Proving the ground-state spin of a dimer of face-sharing t₂g ions with seven electrons as the crystal field varies

The cluster has six orbitals and seven electrons, with model parameters in eV:
- ions A and B: orbitals a, e and e′ at ε = 0; U = 4, J = 0.8
Each atom has Σ εᵢnᵢ + U Σ nᵢ↑nᵢ↓, plus Kanamori's (U − 5J/2)nᵢnⱼ − 2J Sᵢ·Sⱼ + J(c†ᵢ↑c†ᵢ↓cⱼ↓cⱼ↑ + h.c.) for each pair of its orbitals. The hopping −t Σσ (c†ᵢσ cⱼσ + h.c.) has t = 0.4 for A(a)–B(a); t = −0.1 for A(e)–B(e) and A(e′)–B(e′).

Let H(λ) be this Hamiltonian with λ eV added to the levels of A(e) and B(e). E(S) is the finite model's lowest energy with seven electrons and total spin S. Which spin is lowest at each point of 1.5 ≤ λ ≤ 4?

Lower bounds are rounded down (after a tiny safety margin that can shift even round values), intervals where the spin is proved are rounded inwards, and those that contain a crossing outwards. Percentages come from the printed intervals.

Values on a grid prove nothing in between, but each E is a minimum of functions linear in λ, and so is concave. It therefore lies above the chord through any two lower bounds, between their points, and below the straight line ⟨H(λ)⟩ of any one trial state, whose slope is that state's occupation of the raised orbitals. The lower bounds below come from verified Cholesky factorizations (the numbers of multiplets are 210 for S = 1/2, 84 for S = 3/2 and six for S = 5/2; 0.3 s in all), and the lines from the lowest state at each point, rounded upwards.

λ | E(1/2) ≥ | line above E(1/2) | E(3/2) ≥ | line above E(3/2) | E(5/2) ≥ | line above E(5/2)
1.5 | 21.2013 | 18.2014 + 2.0001λ | 21.0949 | 18.095 + 2.0001λ | 20.9999 | 18.0001 + 2.0001λ
2.2 | 22.6013 | 18.2014 + 2.0001λ | 22.4949 | 18.095 + 2.0001λ | 22.3999 | 18.0001 + 2.0001λ
2.38 | 22.9613 | 18.2016 + 2λ | 22.7860 | 20.2423 + 1.0689λ | 22.7599 | 18.0001 + 2.0001λ
2.5 | 23.2013 | 18.2051 + 1.9986λ | 22.9139 | 20.2548 + 1.0638λ | 22.9999 | 18.0001 + 2.0001λ
2.85 | 23.3033 | 23.0462 + 0.0903λ | 23.2840 | 20.2869 + 1.0517λ | 23.6999 | 18.0001 + 2.0001λ
4 | 23.3804 | 23.1815 + 0.0498λ | 24.4786 | 20.3623 + 1.0291λ | 25.9999 | 18.0001 + 2.0001λ

The lines above E(3/2) from λ = 2.5 and 2.85 meet at λ ≈ 2.65289, at a height of 23.0769. The nearest rival chord, under E(1/2), is at 23.2459 there and clears both ends too, so S = 3/2 on that whole interval. Between λ = 2.38 and 2.5, the chord under E(3/2) minus the line 18.0001 + 2.0001λ above E(5/2) goes from 0.025662 to −0.08645, which gives S = 5/2 from 2.38 up to 2.4074. Between λ = 2.85 and 4, the chord under E(1/2) minus the line 20.2869 + 1.0517λ above E(3/2) goes from 0.019055 to −1.1133, which gives S = 3/2 from 2.85 up to 2.8693. Between λ = 4 and 2.85, the chord under E(3/2) minus the line 23.1815 + 0.0498λ above E(1/2) goes from 1.0979 to −0.03943, which gives S = 1/2 from 4 down to 2.890. The points were chosen one at a time, each near the middle of a long stretch that was still open. Using every interval's chords and the lines from its two ends, they decide this much:

point added | proved | share of the range left open
1.5 and 4 | S = 5/2 on (1.5, 1.64); S = 1/2 on (3.16, 4) | 61%
2.5 | S = 5/2 on (1.5, 2.02); S = 3/2 on (2.41, 2.8); S = 1/2 on (2.9, 4) | 20%
2.2 | S = 5/2 on (1.5, 2.35); S = 3/2 on (2.41, 2.8); S = 1/2 on (2.9, 4) | 6.4%
2.85 | S = 5/2 on (1.5, 2.356); S = 3/2 on (2.409, 2.869); S = 1/2 on (2.871, 4) | 2.2%
2.38 | S = 5/2 on (1.5, 2.4074); S = 3/2 on (2.4084, 2.8693); S = 1/2 on (2.8707, 4) | 0.096%

The sextet and the quartet cross somewhere in 2.4074 ≤ λ ≤ 2.4084. At λ = 2.38 their lines' slopes are 2.0001 and 1.0689, so raising λ favours the quartet. The quartet and the doublet cross somewhere in 2.8693 ≤ λ ≤ 2.8707. At λ = 2.85 their lines' slopes are 1.0517 and 0.0903, so raising λ favours the doublet.